Is there a complete gap above band 1 of a hexagonal lattice with plane group p31m?

An atom in the infinite continuum has H = −∇² + V with

V = −2.5 [cos(2x − y) + cos(x − 2y) + cos(x + y)] − 0.8 [sin(3x − 2y) + sin(3x − y) − sin(2x − 3y) − sin(2x + y) − sin(x − 3y) − sin(x + 2y)].

The coordinates are the phases bᵢ·r of the cell's reciprocal basis, so ∇² = ∂x² + ∂x∂y + ∂y², with energies in units of ħ²b₁²/2m. Reciprocal vectors G = (h, j) have integer entries, and |G|² = h² + hj + j². Bound Δ = min E₂(k) − max E₁(k), over the whole Brillouin zone of the primitive cell.

Bounds are rounded outwards (lower ones down, upper ones up), and squared distances are rounded up. Percentages and bounds on Δ come from the printed numbers, unless marked “before rounding” or “by slope”.

Term by term V ≥ −(2.5×3 + 0.8×6) = −12.3, and subdividing the cell proves V ≥ v = −7.51. Treated as separate oscillators (uncertified), the wells give no gap above band 1, to the digits shown.

well at (in units of π) | per primitive cell | V | curvatures κ | quanta √(2κ) | lowest level
(0, 0) | 3 | −7.50 | 11.3, 11.3 | 4.75, 4.75 | −2.75

Symmetry and time reversal leave 1/12 of the zone, a triangle with corners Γ = (0, 0), M = (1/2, 0) and K = (1/3, 1/3), where |k|² ≤ 1/3. Plane waves up to a cutoff give upper bounds. On the rest H(k) ≥ d(G) = (|G| − |k|max)² − 7.51. If every d exceeds −3.1, subtracting Σ V|G⟩⟨G|V/(d + 3.1) over them (Schur) gives a lower matrix, whose levels below −3.1 are lower bounds at every k. Where a coarse search puts the edges, the two matrices give:

G² up to | waves | least d | E₁ at K | E₂ at Γ
3 | 13 | (√4 − 0.577)² − 7.51 ≈ −5.5 | ≤ −2.6958, no lower bound | ≤ −1.5902, no lower bound
4 | 19 | (√7 − 0.577)² − 7.51 ≈ −3.2 | ≤ −2.6993, no lower bound | ≤ −2.4932, no lower bound
13 | 55 | (√16 − 0.577)² − 7.51 ≈ 4.2 | [−3.2815, −3.1945] | [−3.2133, −3.1696]
27 | 97 | (√28 − 0.577)² − 7.51 ≈ 14.7 | [−3.2386, −3.2342] | [−3.1912, −3.1901]
49 | 187 | (√52 − 0.577)² − 7.51 ≈ 36.5 | [−3.237109, −3.237095] | [−3.1907733, −3.1907721]

With 187 waves, the symmetry points and corners show that Δ ≤ −3.1907 + 3.2372 = 0.0465:

k | levels for V = 0 | E₁ | E₂
Γ | 0, 1 (×6) | [−3.2414, −3.2413] | [−3.1908, −3.1907]
M | 1/4 (×2) | [−3.2376, −3.2374] | [−3.1885, −3.1884]
K | 1/3 (×3) | [−3.2372, −3.2370] | [−3.1850, −3.1849]

In between, use that H(k) − |k|² is affine in k. Cut the domain into six cells and freeze the lowest state of each centre. Its energy is at least E₁ and convex in k, so the corners prove E₁ ≤ −3.2089, as the worst cell keeps the better bound that the same test gave on a larger cell, from which it was cut:

corners | top Ritz value there | bound kept from a larger cell
Γ, (1/4, 0), (1/6, 1/6) | −3.2121, −3.2303, −3.2229 | –
(1/6, 1/6), (1/3, 1/12), K | −3.2224, −3.2287, −3.2063 | −3.2089 on (1/6, 1/6), M, K
(1/4, 0), (1/3, 1/12), (1/6, 1/6) | −3.2325, −3.2309, −3.2321 | –
(1/4, 0), M, (1/3, 1/12) | −3.2229, −3.2207, −3.2357 | –
(1/3, 1/12), (5/12, 1/6), K | −3.2215, −3.2349, −3.2207 | –
(1/3, 1/12), M, (5/12, 1/6) | −3.2308, −3.2305, −3.2303 | –

For E₂, cut the domain afresh, and in each cell add to the lower matrix a large multiple of the projector on the centre's lowest state. That has rank one, so the least eigenvalue μ is still at most E₂. For any point c, μ − |k − c|² is concave in k, so its least value at the corners bounds the whole cell. With rounded entries this gives E₂ ≥ −3.2112:

corners | μ there | c | squared distance to c | least difference
Γ, (1/4, 0), (1/12, 1/12) | −3.1908, −3.1904, −3.1907 | (0.12, 0) | 0.0144, 0.0169, 0.0053 | −3.2073
(1/12, 1/12), (1/4, 0), (1/6, 1/6) | −3.1907, −3.1903, −3.1900 | (0.17, 0.08) | 0.0073, 0.0064, 0.0073 | −3.1980
(1/6, 1/6), (1/3, 1/12), K | −3.1903, −3.1891, −3.1856 | (0.25, 0.25) | 0.0209, 0.0209, 0.0209 | −3.2112
(1/4, 0), (1/3, 1/12), (1/6, 1/6) | −3.1903, −3.1893, −3.1899 | (0.25, 0.08) | 0.0064, 0.0073, 0.0073 | −3.1972
(1/4, 0), M, (1/3, 1/12) | −3.1906, −3.1890, −3.1891 | (0.37, 0) | 0.0144, 0.0169, 0.0053 | −3.2059
(1/3, 1/12), M, K | −3.1893, −3.1885, −3.1853 | (0.41, 0.16) | 0.0177, 0.0193, 0.0227 | −3.2080

Conversely, E₁ ≥ −3.237109 at K and E₂ ≤ −3.1907721 at Γ, so Δ ≤ 0.0463369. The slack is the distance to that, as a share of its size. Now bisect the worst cell repeatedly, each half keeping its parent's bound if that is better. Here the corner values and distances aren't rounded. For comparison, the last column uses only that √(E + 7.51) has slope at most 1 in k, with at least as many cells.

cells | max E₁ ≤ | min E₂ ≥ | Δ ≥ | slack | time | Δ ≥, by slope
1 + 1 | −3.1215 | −3.2724 | −0.1509 | 426% | 86 ms | −2.8275
6 + 6 | −3.2089 | −3.2089 | 0.0000 | 100% | 0.6 s | −1.3326
24 + 24 | −3.2315 | −3.1944 | 0.0371 | 20% | 2.4 s | −0.6426
100 + 100 | −3.2362 | −3.1911 | 0.0451 | 2.7% | 10 s | −0.2971
400 + 400 | −3.237081 | −3.190778 | 0.046303 | 0.073% | 33 s | −0.1243
1600 + 400 | −3.237095 | −3.190778 | 0.046317 | 0.043% | 58 s | −0.0374

So 0.046317 ≤ Δ ≤ 0.0463369, and the gap is complete. Before rounding, the cutoff's uncertainty in the two levels behind the upper bound makes up 77% of this interval. The cells that could still hold the edges are too spread out to locate them.

The same proof at other depths gives:

V scaled by | max E₁ | min E₂ | Δ
0.25 | [−0.0004, −0.0002] | [−0.0442, −0.0441] | [−0.0440, −0.0437]
0.5 | [−0.8746, −0.8745] | [−0.8659, −0.8657] | [0.0086, 0.0089]
0.75 | [−1.9947, −1.9945] | [−1.9598, −1.9597] | [0.0347, 0.0350]
1 | [−3.237109, −3.237095] | [−3.190778, −3.1907721] | [0.046317, 0.0463369]

The gap opens between 0.25 and 0.5 times this depth.